Two-electron density-matrix bounds for 6-fluorofulvene (C₆H₅F) with C6–F at 2.3 Å, (10e, 9o)

The model geometry is planar Cs, with these bond lengths in Å: C1–C2 1.34; C1–C5 1.46; C2–C3 1.46; C3–C4 1.34; C4–C5 1.46; C5–C6 1.33; C6–F 1.33; C1–H1 1.07; C2–H2 1.07; C3–H3 1.07; C4–H4 1.07; C6–H5 1.08. Angles: C5–C1–C2 108°, C3–C2–C1 109°, C6–C5–C1 125°, F–C6–C5 123°, H1–C1–C2 128°, H2–C2–C1 127°, H3–C3–C2 124°, H4–C4–C5 124°, H5–C6–C5 125°. Dihedral: F–C6–C5–C1 180°. From there C6–F is set to 2.3 Å, the pieces moving rigidly. H is the Coulomb Hamiltonian of 10 electrons in the 9 natural orbitals of a ¹A′ CASSCF/6-31G solution, with 20 inner orbitals (20 a′) kept full. This finite model is defined by its integrals in double precision, and its lower bounds say nothing about the continuum.

Orbitals (Cs labels; main atomic weights):
1 (a″): F 2pπ
2 (a″): π(C–C); C3/C4 2p 35%, C5 2p 22%, C1 2p 18%
3 (a″): π(C1–C2, C3–C4); C4 2p 33%, C1 2p 32%, C3 2p 19%
4 (a″): π(C5–C6); C6 2p 42%, C5 2p 26%, C2 2p 16%
5 (a′): σ(C6–F); F 2p 62%, C6 2p 30%
6 (a′): σ*(C6–F); C6 2p 46%, F 2p 38%
7 (a″): mixed π; C6 2p 34%, C1/C4 2p 27%, C2 2p 14%
8 (a″): π*(C–C); C2 2p 33%, C3 2p 32%, C1 2p 18%
9 (a″): π*(C–C); C5 2p 40%, C1/C6 2p 34%

The determinant Φ with occupations |222220000⟩ lies at −329.1785 hartree. E is H's lowest singlet eigenvalue, in millihartree (mEh) from there, and −E will be called the correlation energy. How closely does each positivity condition bound E, and what does it forbid?

Energy bounds are rounded outwards (lower ones down, upper ones up). The gaps and percentages that follow come from the printed numbers, and are rounded down where marked ≥.

⟨H⟩ is linear in the one- and two-electron density matrices (the moments), so its minimum under conditions that every state obeys is a lower bound, here certified in interval arithmetic. The minimizing moments are called the optimum. With annihilators a, occupations n = a†a and their total N, ⟨B†B⟩ ≥ 0 for any linear combination B of monomials aa (D), a†a† (Q) or a†a (G). For aaa (T1) or a†aa (T2), the three-electron terms cancel in ⟨B†B + BB†⟩ ≥ 0. The moments are spin-invariant, and obey the sum rules ⟨X(N − 10)⟩ = ⟨XS_z⟩ = 0 for X = 1 or a†a. So the 10 electrons form 15 singlet and 30 triplet pairs, and the 8 holes 10 and 18. The 990 distinct moments fill blocks of these sizes.
operators | A′ | A″
D, Q, spin 0 | 31 | 14
D, Q, spin 1 | 22 | 14
G, spin 0 | 53 | 28
G, spin 1 | 53 | 28
T1, spin 1/2 | 100 | 140
T1, spin 3/2 | 42 | 42
T2, spin 1/2 | 302 | 427
T2, spin 3/2 | 142 | 182

H couples Φ by V = 245 mEh to a function with occupations |222202000⟩ that lies Δ = 411 above it, so those two alone reach about Δ/2 − √(V² + Δ²/4) = −114. Full CI (2,744 ¹A′ functions) gives a state Ψ with the leading weights |222220000⟩ 0.699, |222202000⟩ 0.149, |222020200⟩ 0.023, |211220110⟩ 0.014, |220220200⟩ 0.010, |221120110⟩ 0.0097 and occupations 1.999, 1.942, 1.886, 1.869, 1.640, 0.361, 0.167, 0.071, 0.066. Ψ proves E ≤ −210.311 and is numerically exact, so a lower bound's gap to that is its own slack. Among cheaper upper bounds, CISD (133 functions) gives −179, CISDT (563 functions) gives −181 and CISDTQ (1,429 functions) gives −208.2.

In the ladder, Pauli caps each spin orbital at one electron. An eigenvalue is the least value of a condition's mean square over B with coefficients of norm 1, and the last column has those below −10⁻⁵ of the next two conditions, at each optimum.
conditions | E ≥ | gap | gap over −E | seconds | eigenvalues
D | −8457 | 8246.689 | 3921% | 0.3 | Q −4.0, G −20
D+Pauli | −6499 | 6288.689 | 2990% | 0.3 | Q −1.0, G −7.5
DQ | −1424 | 1213.689 | 577% | 0.4 | G −3.0, T1 −0.50
DG | −254.3 | 43.989 | 21% | 0.5 | Q −0.22, T1 −0.20
DQG | −225.63 | 15.319 | 7.3% | 0.5 | T1 −0.021, T2 −0.032
DQG+T1 | −216.12 | 5.809 | 2.8% | 1.4 | T2 −0.014
DQG+T2 | −210.924 | 0.613 | 0.29% | 12 | T1 −0.00012
DQG+T1+T2 | −210.910 | 0.599 | 0.28% | 13 | –

D alone lets orbital 2 [π(C–C)] hold 4.35 electrons, and Pauli closes 24% of the D gap.

The D+Pauli optimum violates Q, for example on orbital 1 [F 2pπ]. For B = a†₁↑a†₁↓, B†B = (1−n₁↑)(1−n₁↓) = 1 − n₁↑ − n₁↓ + n₁↑n₁↓ has the rounded mean 0.000 in Ψ, but −0.998 in that optimum. In all, Q closes 81% of the D+Pauli gap. Imposing this inequality alone gives E ≥ −5648, or 17% of the gain from Q.

The DQ optimum violates G, for example on orbitals 3 [π(C1–C2, C3–C4)] and 6 [σ*(C6–F)]. For B = a†₃↑a₆↓, B†B = (1−n₃↑)n₆↓ = n₆↓ − n₃↑n₆↓ has the mean 0.010 in Ψ, but −1.082 in that optimum. In all, G closes 99% of the DQ gap. Imposing this inequality alone gains next to nothing. All of G on these 2 orbitals gains next to nothing.

Q closes 65% of the DG gap. Its eigenvalue −0.22 at that optimum belongs to B = 0.68 a†₁↑a†₁↓ + 0.52 a†₅↑a†₅↓ + 0.33 a†₆↑a†₆↓ − 0.20 a†₅↑a†₆↓ + 0.20 a†₅↓a†₆↑ + …

The DQG optimum violates T1, for example on orbitals 5 [σ(C6–F)], 6 [σ*(C6–F)] and 7 [mixed π]. For B = a₇↑a₆↑a₅↑ (braces are anticommutators), {B†, B} = n₅↑n₆↑n₇↑ + (1−n₅↑)(1−n₆↑)(1−n₇↑) = 1 − n₅↑ − n₆↑ − n₇↑ + n₅↑n₆↑ + n₅↑n₇↑ + n₆↑n₇↑ has the mean 0.001 in Ψ, but −0.007 in that optimum. In all, T1 closes 62% of the DQG gap. Imposing this inequality alone gives E ≥ −225.51, or 1.3% of the gain from T1. All of T1 on these 3 orbitals gives E ≥ −225.45, or 1.9% of that gain.

The DQG optimum violates T2, for example on orbitals 4 [π(C5–C6)], 5 [σ(C6–F)], 6 [σ*(C6–F)] and 7 [mixed π]. Take B₁ = a†₄↓a₇↑a₅↑ and B₂ = a†₅↓a₆↑a₅↑.
rounded mean of | Ψ | DQG
{B₁†, B₁} = (1−n₄↓)n₅↑n₇↑ + n₄↓(1−n₅↑)(1−n₇↑) = n₄↓ − n₄↓n₅↑ − n₄↓n₇↑ + n₅↑n₇↑ | 0.191 | 0.186
{B₂†, B₂} = n₅↑(1−n₅↓)n₆↑ + (1−n₅↑)n₅↓(1−n₆↑) | 0.008 | 0.004
{B₁†, B₂} = −[n₅↑ + (1−n₅↑)]a†₅↓a†₇↑a₆↑a₄↓ = −a†₅↓a†₇↑a₆↑a₄↓ | −0.032 | −0.052
In the last column the cross term's size exceeds the Cauchy–Schwarz limit √(0.186×0.004) = 0.027. For B = B₁ + 3B₂, ⟨B†B + BB†⟩ = 0.186 + 9×0.004 − 6×0.052 = −0.090, against 0.071 in Ψ. In all, T2 closes 96% of the DQG gap. Imposing this 2×2 block alone gives E ≥ −225.22, or 2.8% of the gain from T2. All of T2 on these 4 orbitals gives E ≥ −224.56, or 7.3% of that gain.

The DQG+T1 optimum violates T2, for example on orbitals 4 [π(C5–C6)] and 5 [σ(C6–F)]. For B = a†₅↓a₅↑a₄↑, {B†, B} = n₄↑n₅↑(1−n₅↓) + (1−n₄↑)(1−n₅↑)n₅↓ = n₅↓ + n₄↑n₅↑ − n₄↑n₅↓ − n₅↑n₅↓ has the mean 0.0013 in Ψ, but −0.0016 in that optimum. In all, T2 closes 90% of the DQG+T1 gap. Imposing this inequality alone gives E ≥ −216.09, or 0.6% of the gain from T2. All of T2 on these 2 orbitals gives E ≥ −216.09, or 0.6% of that gain.

The optima's moments, here and above, are uncertified. In this selection, n with no arrow counts both spins, and S is an orbital's spin.
rounded mean of | Ψ | DQG+T1+T2 | DQG+T1 | DQG | DQ
n₁ | 1.999 | 1.999 | 1.992 | 1.994 | 1.000
n₂ | 1.942 | 1.942 | 1.941 | 1.939 | 1.732
n₃ | 1.886 | 1.884 | 1.869 | 1.852 | 1.163
n₄ | 1.869 | 1.866 | 1.856 | 1.844 | 1.004
n₅ | 1.640 | 1.639 | 1.646 | 1.643 | 1.000
n₆ | 0.361 | 0.362 | 0.372 | 0.376 | 1.000
n₇ | 0.167 | 0.170 | 0.184 | 0.200 | 1.077
n₈ | 0.071 | 0.072 | 0.074 | 0.079 | 1.021
n₉ | 0.066 | 0.067 | 0.066 | 0.074 | 1.004
a†₆↑a†₆↓a₅↓a₅↑ | −0.375 | −0.374 | −0.372 | −0.373 | 0.000
a†₇↑a†₇↓a₄↓a₄↑ | −0.162 | −0.164 | −0.170 | −0.195 | −0.353
a†₇↑a†₇↓a₃↓a₃↑ | −0.107 | −0.107 | −0.097 | −0.069 | −0.014
S₇·S₉ | −0.022 | −0.022 | −0.018 | −0.017 | 0.232
S₇·S₈ | −0.021 | −0.021 | −0.018 | −0.021 | −0.104

So −210.910 ≤ E ≤ −210.311. CISD provably holds at least 179/225.63 ≥ 79.3% of the correlation energy by DQG, and 179/210.910 ≥ 84.8% by DQG+T1+T2.